Building Bazley's bound for ¹A₁, ³T₂ and ¹T₂ in two electrons on five charges 2/3 (centred tetrahedron, R = 2.5 bohr)

Two electrons move in the continuum around fixed point charges: X(2), X(3), X(4) and X(5) form a regular tetrahedron, at a distance R from X(1) at its centre, where R = 2.5. In atomic units Ĥ = h₁ + h₂ + 1/r₁₂, with h = −∇²/2 − (2/3)/r_X(1) − (2/3)/r_X(2) − (2/3)/r_X(3) − (2/3)/r_X(4) − (2/3)/r_X(5). Energies omit the Coulomb energy among the centres, 4·(4/9)/2.5 + 6·(4/9)/4.082 ≈ 1.364. The point group is Td, with X(1) at (0, 0, 0) and X(2) at (1.44, 1.44, 1.44) and the others placed by symmetry. In each of the sectors ¹A₁ (totally symmetric), ³T₂ (transforming like z) and ¹T₂, the levels are E₀ ≤ E₁ ≤ …, with each multiplet counted once. Which configurations carry the lower bound on E₀?

Bounds are rounded outwards (lower ones down, upper ones up). Gaps and percentages come from the printed numbers.

The states of h below −0.243 are counted by the eigenvalues above 1 of its Birman–Schwinger kernel. Expanding that in 1425 Sturmians, with a bound on the rest, shows that eigenvalue number 31 is at most 0.967, so there are only 30: 5×a₁ + 6×t₂ + 2×e + t₁. Gaussian orbitals |i⟩ approximate those, and 2×a₁ + 2×t₂ + e more, marked °, allow for correlation. Bounds on their residuals prove h ≥ Σ eᵢ|i⟩⟨i| − 0.243(1 − P), where P projects on all 40. These are the main ones used below, with their radius about the centre of charge, their mean inverse distance from each kind of centre (which shows where they sit) and their e:

orbital | √⟨r²⟩ | ⟨1/r_X(1)⟩ | ⟨1/r_X(2)⟩ | e
1a₁ | 1.94 | 0.80 | 0.40 | −1.2564
1t₂ | 2.89 | 0.42 | 0.40 | −0.8899
2a₁ | 3.67 | 0.53 | 0.32 | −0.6779
2t₂ | 3.84 | 0.31 | 0.30 | −0.5711
1e | 4.2 | 0.28 | 0.26 | −0.5226
3t₂ | 5.7 | 0.24 | 0.21 | −0.4418
3a₁ | 5.9 | 0.26 | 0.24 | −0.4061
6t₂ | 9.5 | 0.15 | 0.14 | −0.2694
6a₁° | 4.7 | 0.65 | 0.32 | −0.1937
8t₂° | 5.5 | 0.45 | 0.30 | −0.1029

Without repulsion a configuration has its bare energy, the sum of its e. A state with an electron outside P is only known to lie above −1.2564 − 0.243 = −1.4994, a ceiling on every bound from these orbitals. Bazley's projection restores part of the repulsion: by Cauchy–Schwarz, 1/r₁₂ is at least the operator that is (Q r₁₂ Q)⁻¹ on a set Q of configurations and 0 elsewhere, so that replacement lowers every level. A bound is set either by an eigenvalue of the matrix inside Q or by something left outside. Q starts from the lowest configuration. Each later step adds the lowest one outside if that holds the bound down, and otherwise the one that gains most at that step. The first few give a certificate: with their bare energies D on a diagonal and a rounded matrix M ≥ Q r₁₂ Q, completing squares in D + M⁻¹ − x leaves as many negative ones as there are eigenvalues below x. That is done with the exact M⁻¹ and shown rounded, without terms under 0.0005, and rounding M and x can leave it a little below the table's row for the same configurations. The conclusions use each table's last row, and not these short certificates.

¹A₁ has 7·8/2 (a₁⊗a₁) + 8·9/2 (t₂⊗t₂) + 3·4/2 (e⊗e) + 1·2/2 (t₁⊗t₁) = 71 configurations. From above, 64 correlated Gaussians give −2.0715, which leaves 0.4413 to recover from bare (1a₁)².

added to Q | its bare energy | bound set by | E₀ ≥ | recovered
(1a₁)² | −1.2564 − 1.2564 = −2.5128 | Q's matrix | −2.1128 | 90.6%
1a₁ 2a₁ | −1.2564 − 0.6779 = −1.9343 | Q's matrix | −2.1018 | 93.1%
(1t₂)² | −0.8899 − 0.8899 = −1.7798 | Q's matrix | −2.0934 | 95.0%
1t₂ 3t₂ | −0.8899 − 0.4418 = −1.3317 | Q's matrix | −2.0914 | 95.5%
1t₂ 8t₂° | −0.8899 − 0.1029 = −0.9928 | Q's matrix | −2.0900 | 95.8%
1t₂ 6t₂ | −0.8899 − 0.2694 = −1.1593 | Q's matrix | −2.0885 | 96.1%
1a₁ 6a₁° | −1.2564 − 0.1937 = −1.4501 | Q's matrix | −2.0878 | 96.3%
all 71 |  | Q's matrix | −2.0795 | 98.2%

For the first three, with x = −2.096:

rows of M | rows of M⁻¹, to four decimals | diagonal of D + M⁻¹ − x
2.51  −0.80  0.63 | 0.4407  0.0816  −0.0651 | 0.0239
−0.80  3.70  −0.78 | 0.0816  0.2996  0.0554 | 0.4613
0.63  −0.78  3.29 | −0.0651  0.0554  0.3295 | 0.6457

The quadratic form is about 0.646(v₃ − 0.101v₁ + 0.086v₂)² + 0.457(v₂ + 0.191v₁)² + 0.0007v₁². Outside Q nothing is below 1a₁ 3a₁ at −1.6625, so E₀ ≥ −2.096, against the table's −2.0934.

³T₂ has 7·8 (a₁⊗t₂) + 8·7/2 (t₂⊗t₂) + 8·3 (t₂⊗e) + 8·1 (t₂⊗t₁) + 3·1 (e⊗t₁) = 119 configurations. From above, 128 correlated Gaussians give −1.8485, which leaves 0.2978 to recover from bare 1a₁ 1t₂.

added to Q | its bare energy | bound set by | E₀ ≥ | recovered
1a₁ 1t₂ | −1.2564 − 0.8899 = −2.1463 | Q's matrix | −1.8687 | 93.2%
1t₂ 2a₁ | −0.8899 − 0.6779 = −1.5678 | Q's matrix | −1.8632 | 95.1%
1a₁ 3t₂ | −1.2564 − 0.4418 = −1.6982 | Q's matrix | −1.8611 | 95.8%
1t₂ 2t₂ | −0.8899 − 0.5711 = −1.4610 | Q's matrix | −1.8592 | 96.4%
1t₂ 1e | −0.8899 − 0.5226 = −1.4125 | Q's matrix | −1.8583 | 96.7%
1a₁ 8t₂° | −1.2564 − 0.1029 = −1.3593 | Q's matrix | −1.8575 | 97.0%
1a₁ 6t₂ | −1.2564 − 0.2694 = −1.5258 | Q's matrix | −1.8566 | 97.3%
all 119 |  | Q's matrix | −1.8509 | 99.2%

For the first three, with x = −1.863:

rows of M | rows of M⁻¹, to four decimals | diagonal of D + M⁻¹ − x
3.61  −0.75  −0.58 | 0.2909  0.0455  0.0277 | 0.0076
−0.75  4.64  0.25 | 0.0455  0.2232  −0.0052 | 0.5184
−0.58  0.25  5.68 | 0.0277  −0.0052  0.1791 | 0.3439

The quadratic form is about 0.518(v₂ + 0.088v₁ − 0.010v₃)² + 0.344(v₃ + 0.082v₁)² + 0.0013v₁². Outside Q nothing is below 1a₁ 2t₂ at −1.8275, so E₀ ≥ −1.863, against the table's −1.8611.

¹T₂ has 7·8 (a₁⊗t₂) + 8·9/2 (t₂⊗t₂) + 8·3 (t₂⊗e) + 8·1 (t₂⊗t₁) + 3·1 (e⊗t₁) + 1·2/2 (t₁⊗t₁) = 128 configurations. From above, 128 correlated Gaussians give −1.7716, which leaves 0.3747 to recover from bare 1a₁ 1t₂.

added to Q | its bare energy | bound set by | E₀ ≥ | recovered
1a₁ 1t₂ | −1.2564 − 0.8899 = −2.1463 | 1a₁ 2t₂ | −1.8275 | 85.1%
1a₁ 2t₂ | −1.2564 − 0.5711 = −1.8275 | Q's matrix | −1.7979 | 93.0%
1a₁ 3t₂ | −1.2564 − 0.4418 = −1.6982 | Q's matrix | −1.7938 | 94.1%
1t₂ 2t₂ | −0.8899 − 0.5711 = −1.4610 | Q's matrix | −1.7909 | 94.8%
1a₁ 8t₂° | −1.2564 − 0.1029 = −1.3593 | Q's matrix | −1.7882 | 95.6%
1a₁ 6t₂ | −1.2564 − 0.2694 = −1.5258 | Q's matrix | −1.7859 | 96.2%
1t₂ 1e | −0.8899 − 0.5226 = −1.4125 | Q's matrix | −1.7841 | 96.7%
all 128 |  | Q's matrix | −1.7782 | 98.2%

For the first three, with x = −1.796:

rows of M | rows of M⁻¹, to four decimals | diagonal of D + M⁻¹ − x
2.88  −0.12  −0.73 | 0.3597  0.0135  0.0471 | 0.0094
−0.12  3.99  −0.23 | 0.0135  0.2517  0.0120 | 0.2202
−0.73  −0.23  5.64 | 0.0471  0.0120  0.1839 | 0.2817

The quadratic form is about 0.282(v₃ + 0.167v₁ + 0.043v₂)² + 0.220(v₂ + 0.052v₁)² + 0.0009v₁². Outside Q nothing is below (1t₂)² at −1.7798, so E₀ ≥ −1.796, against the table's −1.7938.

Taking out of the full Q every configuration with an orbital of one symmetry lowers the bounds by:

orbitals | ¹A₁ | ³T₂ | ¹T₂
a₁ | 0.4333 (to bare (1a₁)²) | 0.2954 (to bare 1a₁ 1t₂) | 0.3681 (to bare 1a₁ 1t₂)
t₂ | 0.0169 | 0.2954 (to bare 1a₁ 1t₂) | 0.3681 (to bare 1a₁ 1t₂)
e | 0.0006 | 0.0018 | 0.0039
t₁ | under 0.0001 | 0.0001 | 0.0002

The full bounds took 38 s. In the vector that attains each (uncertified), the slack comes from the projected repulsion and from replacing h by e. Those two parts reach from the unrounded bound up to that vector's own true energy, and so need not add up to the gap to the Gaussians' upper bound. That gap is also given relative to the ionization energy (the ion's ground energy, from a separate trial function, less this level's upper bound: −1.256 + 2.071 = 0.815 for ¹A₁, −1.256 + 1.848 = 0.592 for ³T₂, −1.256 + 1.771 = 0.515 for ¹T₂).

sector | leading weights | true − projected repulsion | ⟨h₁ + h₂⟩ − bare | gap
¹A₁ | (1a₁)² 0.919, 1a₁ 2a₁ 0.055, (1t₂)² 0.020 | 0.3905 − 0.3803 = 0.0102 | 0.0006 | 0.0080 (0.98%)
³T₂ | 1a₁ 1t₂ 0.971, 1a₁ 3t₂ 0.010, 1t₂ 2a₁ 0.010 | 0.2809 − 0.2788 = 0.0021 | 0.0006 | 0.0024 (0.41%)
¹T₂ | 1a₁ 1t₂ 0.897, 1a₁ 3t₂ 0.043, (1t₂)² 0.038 | 0.3293 − 0.3209 = 0.0084 | 0.0011 | 0.0066 (1.3%)